Gap of a frustration-free condensate with 4 modes

N bosons with annihilators a, b, c, d have the Hamiltonian H/N, where H = B₁†B₁ + B₂†B₂ + B₃†B₃ + B₄†B₄ + B₅†B₅ + B₆†B₆ and
B₁ = 4a² − d²
B₂ = ab − ad
B₃ = 4ac − b²
B₄ = ad − bc
B₅ = ad − cd
B₆ = b² − 4c²
Bound the least nonzero level Δ as N → ∞.

All bounds are rounded outwards (lower ones down, upper ones up). The percentage width comes from the printed bounds.

H is a sum of positive terms hᵢⱼ, one for each pair of particles. On monomials in the creation operators it acts by differentiation, and is an integer matrix. Two particles: H = [[32,−8], [−8,2]] on a²,d²; H = [[1,−1,0,0], [−1,3,−1,−1], [0,−1,1,0], [0,−1,0,1]] on ab,ad,bc,cd; H = [[16,−8,0], [−4,4,−8], [0,−8,32]] on ac,b²,c²; and H = 0 on any other pair. So a pair term has norm at most 34.247.

Upper bounds. A condensate φ on which every B vanishes has zero energy. Move one boson to an eigenvector of the weighted sum of ∇B∇Bᵀ/|φ|². That state is an eigenstate of H/N up to an error of order 1/√N, so each nonzero eigenvalue x is at least Δ. For example, by amplitudes a:b:c:d,
1:2:1:2 has [[44,−9,4,−15], [−9,17,−23,−1], [4,−23,44,−1], [−15,−1,−1,9]]/5, x(25x³ − 570x² + 3524x − 3728) = 0, so Δ ≤ 1.326.

Lower bounds. H² sums products of pair terms that coincide (≥ 0), share one particle (T) or are disjoint (R ≥ 0). If T + tR ≥ κH for n particles and some fixed t, averaging over the n-subsets of N particles gives T + tR(n − 3)/(N − 3) ≥ κH(N − 2)/(n − 2). For large N the left side is at most H², so Δ ≥ κ/(n − 2). For n = 3, κ is the least generalized eigenvalue away from the zero mode. On the classes of connected states on which H acts:
a³,a²c,ab²,abd,ac²,ad²,b²c,bcd,c³,cd²: H = [[96,0,0,0,0,−8,0,0,0,0], [0,64,−8,0,0,0,0,0,0,−8], [0,−8,6,−1,−8,0,0,0,0,0], [0,0,−2,4,0,−2,−2,−1,0,0], [0,0,−8,0,64,0,−8,0,0,0], [−24,0,0,−1,0,8,0,−1,0,−2], [0,0,0,−1,−8,0,6,0,−24,0], [0,0,0,−1,0,−2,0,2,0,0], [0,0,0,0,0,0,−8,0,96,0], [0,−8,0,0,0,−2,0,0,0,4]], T = [[6144,0,0,8,0,−560,0,8,0,16], [0,2560,−400,8,0,16,0,0,0,−272], [0,−400,50,−6,−272,2,64,0,0,64], [48,16,−12,9,32,−14,−12,−1,48,2], [0,0,−272,16,2560,0,−400,0,0,0], [−1680,16,2,−7,0,172,2,−5,0,−16], [0,0,64,−6,−400,2,178,0,−1584,0], [48,0,0,−1,0,−10,0,3,0,2], [0,0,0,8,0,0,−528,0,6144,0], [48,−272,64,1,0,−16,0,1,0,12]], κ = −13.52
a²b,a²d,abc,acd,b³,b²d,bc²,bd²,c²d,d³: H = [[34,−2,0,0,0,0,0,−8,0,0], [−2,38,−1,−1,0,0,0,0,0,−24], [0,−2,18,−1,−24,0,0,0,0,0], [0,−2,−1,20,0,−8,−2,0,−2,0], [0,0,−4,0,12,0,−8,0,0,0], [0,0,0,−4,0,4,0,0,−8,0], [0,0,0,−1,−24,0,34,0,0,0], [−8,0,0,0,0,0,0,2,0,0], [0,0,0,−1,0,−8,0,0,34,0], [0,−8,0,0,0,0,0,0,0,6]], T = [[132,−136,1,1,0,0,0,−16,0,48], [−136,532,−51,−53,24,8,2,16,2,−240], [2,−102,131,−33,−240,8,128,0,0,48], [2,−106,−33,137,72,−16,−100,0,−100,48], [0,8,−40,12,96,0,−80,0,0,0], [0,8,4,−8,0,0,8,0,−8,0], [0,2,64,−50,−240,8,258,0,0,0], [−16,16,0,0,0,0,0,0,0,0], [0,2,0,−50,0,−8,0,0,130,0], [16,−80,8,8,0,0,0,0,0,24]], κ = −11.74
That proves nothing.

Lower bounds on Δ as n grows. Knabe's version uses only the n-particle gap ε and the pair term's norm, and the other columns are κ/(n − 2):
n | largest matrix | gap ε of H ≥ | Knabe (ε − 34.247)/(n − 2) | t = 0 | t = 1 | t = 100 | seconds
3 | 10 | 0.1187 | none | fails (≈ −14) | fails (≈ −14) | fails (≈ −14) | 0.03
4 | 19 | 1.049 | none | fails (≈ −7.7) | fails (≈ −6.9) | fails (≈ −1.1) | 0.03
5 | 28 | 2.49 | none | fails (≈ −5.7) | fails (≈ −4.2) | 0.542 | 0.03
7 | 60 | 6.168 | none | fails (≈ −3.6) | fails (≈ −1.7) | 1.07 | 0.05
10 | 146 | 10.69 | none | fails (≈ −2.1) | fails (≈ −0.31) | 1.254 | 0.1
15 | 408 | 17.59 | none | fails (≈ −0.90) | 0.407 | 1.303 | 2

So 1.303 ≤ Δ ≤ 1.326, a width of 1.7% of the upper bound. A worst state (uncertified) at n = 15, t = 100 has mean composition 9:40:10:41%, against 10:40:10:40% for the best condensate above.